A one-dimensional cluster A₂BC with contact forces

The real line holds two bosons A of mass 1, one particle B of mass 1 and one particle C of mass 5. H = Σpᵢ²/2mᵢ + Σgᵢⱼδ(xᵢ − xⱼ) over six pairs (ħ = 1), where g(AA) = −3, g(AB) = −2, g(AC) = 1 and g(BC) = −3. Is A₂BC stable, and where is the bottom E of its spectrum?

Decimal bounds, including those on the margin of stability, are rounded outwards (lower ones down, upper ones up). Percentages come from the printed bounds.

A pair of reduced mass μ has the cusp exp(−κ|x|), with κ = −μg: κ(AA) = 3 × 1/2 = 3/2, κ(AB) = 2 × 1/2 = 1, κ(AC) = −1 × 5/6 = −5/6 and κ(BC) = 3 × 5/6 = 5/2. So A₂ is bound at −½ × 3/2 × 3 = −9/4, AB is bound at −½ × 1 × 2 = −1 and BC is bound at −½ × 5/2 × 3 = −15/4.

Hall–Post: the internal kinetic energy is the sum of the pairs' relative ones with weights (mᵢ + mⱼ)/8, and each weight divides that pair's energy. Dropping the AC repulsion leaves E ≥ −(9/4)/(1/4) − 2 × 1/(1/4) − (15/4)/(3/4) = −22.

Barta: E is at least the least Hψ/ψ of any positive ψ. The product ψ of the six cusps cancels every δ, and decays in each gap at the rate a = Σκ of the pairs spanning it. With vᵢ = −∂ᵢ ln ψ/mᵢ, the six orderings up to reflection have
ordering | a | v | Hψ/ψ = −Σ½mv² | probability
AABC | 5/3, 1/3, 5/6 | −5/3, 4/3, −1/2, 1/6 | −25/18 − 8/9 − 1/8 − 5/72 = −89/36 | 675/911
AACB | 5/3, 1/3, 9/2 | −5/3, 4/3, −5/6, 9/2 | −25/18 − 8/9 − 125/72 − 81/8 = −509/36 | 125/911
ABAC | 5/3, 25/6, 5/6 | −5/3, −5/2, 10/3, 1/6 | −25/18 − 25/8 − 50/9 − 5/72 = −365/36 | 54/911
ABCA | 5/3, 25/6, 5/3 | −5/3, −5/2, 1/2, 5/3 | −25/18 − 25/8 − 5/8 − 25/18 = −235/36 | 27/911
ACAB | 5/3, 25/6, 9/2 | −5/3, −1/2, −1/3, 9/2 | −25/18 − 5/8 − 1/18 − 81/8 = −439/36 | 10/911
BAAC | 9/2, 25/6, 5/6 | −9/2, 1/3, 10/3, 1/6 | −81/8 − 1/18 − 50/9 − 5/72 = −569/36 | 20/911
The least value, in BAAC, proves E ≥ −569/36 ≥ −15.8056. The probabilities go as 1/Πa, and averaging gives E ≤ −55175/10932 ≤ −5.0471.

The v need not be a gradient. Squaring ∂ᵢ + mᵢvᵢ proves E ≥ −max Σ½mv² whenever the separation speeds of two neighbours, before and after their exchange, add up to at least −2g: 6 for AA, 4 for AB, −2 for AC and 6 for BC. The optimum rounds to this, with v reversed and negated in mirror images.
ordering | v | Σ½mv²
AABC | −3.44, −0.44, −1.02, 0.98 | 8.9348
AACB | −1.5, 1.5, −0.67, 3.33 | 8.9167
ABAC | −2.21, −1.18, 3.4, 0 | 8.91825
ABCA | −2.44, −2.43, 0.58, 2.01 | 8.7903
ACAB | −1.49, −0.42, −0.23, 3.79 | 8.75955
BAAC | −2.98, −0.01, 2.99, 0 | 8.9103
In AACB, for instance, AA has 2 × 3 = 6, AC has −2.17 + 0.19 = −1.98 with ACAB and CB has 4 + 2 = 6 with AABC. Hence E ≥ −8.9348.

For an upper bound, let the rate in a gap depend freely on the two groups that it separates: a = 2.3 for A–ABC, 3.8 for B–A₂C, 2.5 for C–A₂B, 1.7 for A₂–BC and 4.5 for AB–AC.
ordering | probability | v | Σ½mv² | contacts Σga
AABC | 0.3421 | −2.3, 0.6, −0.8, 0.5 | 3.770 | −6.9 − 3.4 − 7.5 = −17.8
AACB | 0.2250 | −2.3, 0.6, −0.42, 3.8 | 10.49 | −6.9 + 1.7 − 11.4 = −16.6
ABAC | 0.1292 | −2.3, −2.2, 2, 0.5 | 7.690 | −4.6 − 9 + 2.5 = −11.1
ABCA | 0.1405 | −2.3, −2.2, 0.44, 2.3 | 8.194 | −4.6 − 13.5 + 2.3 = −15.8
ACAB | 0.0850 | −2.3, −0.44, 0.7, 3.8 | 10.59 | 2.3 + 4.5 − 7.6 = −0.8
BAAC | 0.0782 | −3.8, −0.7, 2, 0.5 | 10.09 | −7.6 − 13.5 + 2.5 = −18.6
The unrounded entries give E ≤ −7.5168, and sums of 3, 8 and 24 such functions, with identical particles told apart and then symmetrized, give −7.7092, −7.8191 and −7.8662 (0.92 s).

Against E ≤ −7.8662, relative gaps are 180% for Hall–Post, 101% for Barta and 13% for the unrounded v, whose bound is −8.9200 (10 ms). Dropping the AC repulsion lowers that to −10.317. Uncertified, the optimum's multipliers (and the trial state) give probability 0.224 (0.292) to AABC, 0.330 (0.244) to AACB and under 0.001 (0.149) to ABCA, the trial state's three likeliest orderings, while ⟨δ⟩ is 1.83 (1.68) for AA, 1.44 (1.28) for AB, under 0.01 (0.78) for AC and 2.20 (2.37) for BC.

The same bound on the fragments gives thresholds of −6 for A₂ + BC, at least −5.5468 for C + A₂B, at least −4.6437 for A + ABC, at least −2.2501 for B + A₂C and −1 for AB + AC. So A₂BC is stable, by at least 1.8662 and at most 2.9200, against A₂ + BC.